Bazley's matrices for the lowest S state of two particles of masses 5/4 and 1 around a charge 10

In the continuum, with a fixed nucleus, in units of 1/10 bohr and 100 hartree,
H = 0.4p₁² + p₂²/2 − 1/r₁ − 1/r₂ + 1/(10r₁₂).
Bound E, the bottom of the spectrum with L = 0 and even parity.

Final and intermediate bounds are rounded outwards (lower ones down, upper ones up), with their coefficients rounded in the safe direction. Gaps come from the printed bounds.

1. No repulsion. The lowest S levels Eₖ are −9/8 (1s1s), −3/4 (1s2s), −49/72 (1s3s), −21/32 (1s4s) and −21/32 (2s1s), with the continuum at −5/8, so E ≥ −1.125. The radial functions, before normalizing, are
1s of particle 1: e^(−5r/4); 1s of particle 2: e^(−r); 2s of particle 2: (2 − r)e^(−r/2); 3s of particle 2: (27 − 18r + 2r²)e^(−r/3).

2. The matrix B of r₁₂. With x < y the two radii, r₁₂'s Legendre series contains (x²/(3y) + y)P₀. Call the radial integrals Dₖ. For example, particle 1's 1s cloud, spherically averaged, lies at a mean distance r + 0.64/r − (0.64/r + 0.4)e^(−5r/2) from a point at radius r.
B₁₁ = D₀ ≈ 1.97846
B₁₂ = D₀ ≈ −0.478088
B₂₂ = D₀ ≈ 6.14199
B₁₃ = D₀ ≈ −0.203058
B₂₃ = D₀ ≈ −1.81467
B₃₃ = D₀ ≈ 13.5659

3. Projecting the repulsion. On any span of these states, 1/(10r₁₂) ≥ B⁻¹/10 by Cauchy–Schwarz, while states outside it keep at least the next bare level. With 1s1s alone, B₁₁ ≤ 1.9785 gives E ≥ min(−9/8 + 1/(10·1.9785), −3/4) ≥ −1.07446.
For more states, let M = 10B + diag(1/(Eₖ − e)). By Sylvester's law of inertia, the projected operator has as many levels below e as there are Eₖ < e, less the number of M's negative pivots. Each M below comes from the rounded B, and its pivots have the same signs with the exact B.
With 1s2s added, at e = −1.07354, above one bare level, M ≈ [0.35203, −4.780880; −4.780880, 64.51071] has pivots 0.35, −0.42. So E ≥ −1.07354.
With 1s3s added, at e = −1.07331, above one bare level, M ≈ [0.43850, −4.780880, −2.030580; −4.780880, 64.51291, −18.14670; −2.030580, −18.14670, 138.2051] has pivots 0.44, 12.4, −2.21. So E ≥ −1.07331.
Likewise, at e = −0.73272, above two bare levels, M ≈ [17.23540, −4.780880, −2.030580; −4.780880, 3.54953, −18.14670; −2.030580, −18.14670, 154.8291] has pivots 17.2, 2.22, −2.86, so the second S level is at least −0.73272.

4. A trial state. Couple the orbitals e^(−5r) (s) and e^(−4r) (s), which have ⟨p²⟩ = 25 and 16, and ⟨1/r⟩ = 5 and 4.
The first has the potential 1/r − (1/r + 5)e^(−10r), which over the second's radial density 256r²e^(−8r) gives F⁰ ≈ 4 − 0.79012 − 0.43896 = 2.77092.
Multiplying the exponents by t gives ⟨H⟩ ≤ 18t² − 8.722908t, whose minimum at t ≈ 0.2423 proves E ≤ −1.05679.

Result: −1.07331 ≤ E ≤ −1.05679. Relative to the trial energy's rise above step 1, 0.06821, the gaps are 25.9% (one state), 24.6% (two states) and 24.2% (three states). A large basis gives −1.05751 (uncertified), 0.0158 above the lower bound and 0.00072 below the upper. Removing the outer particle within this sector takes between 43.1 and 44.9 hartrees.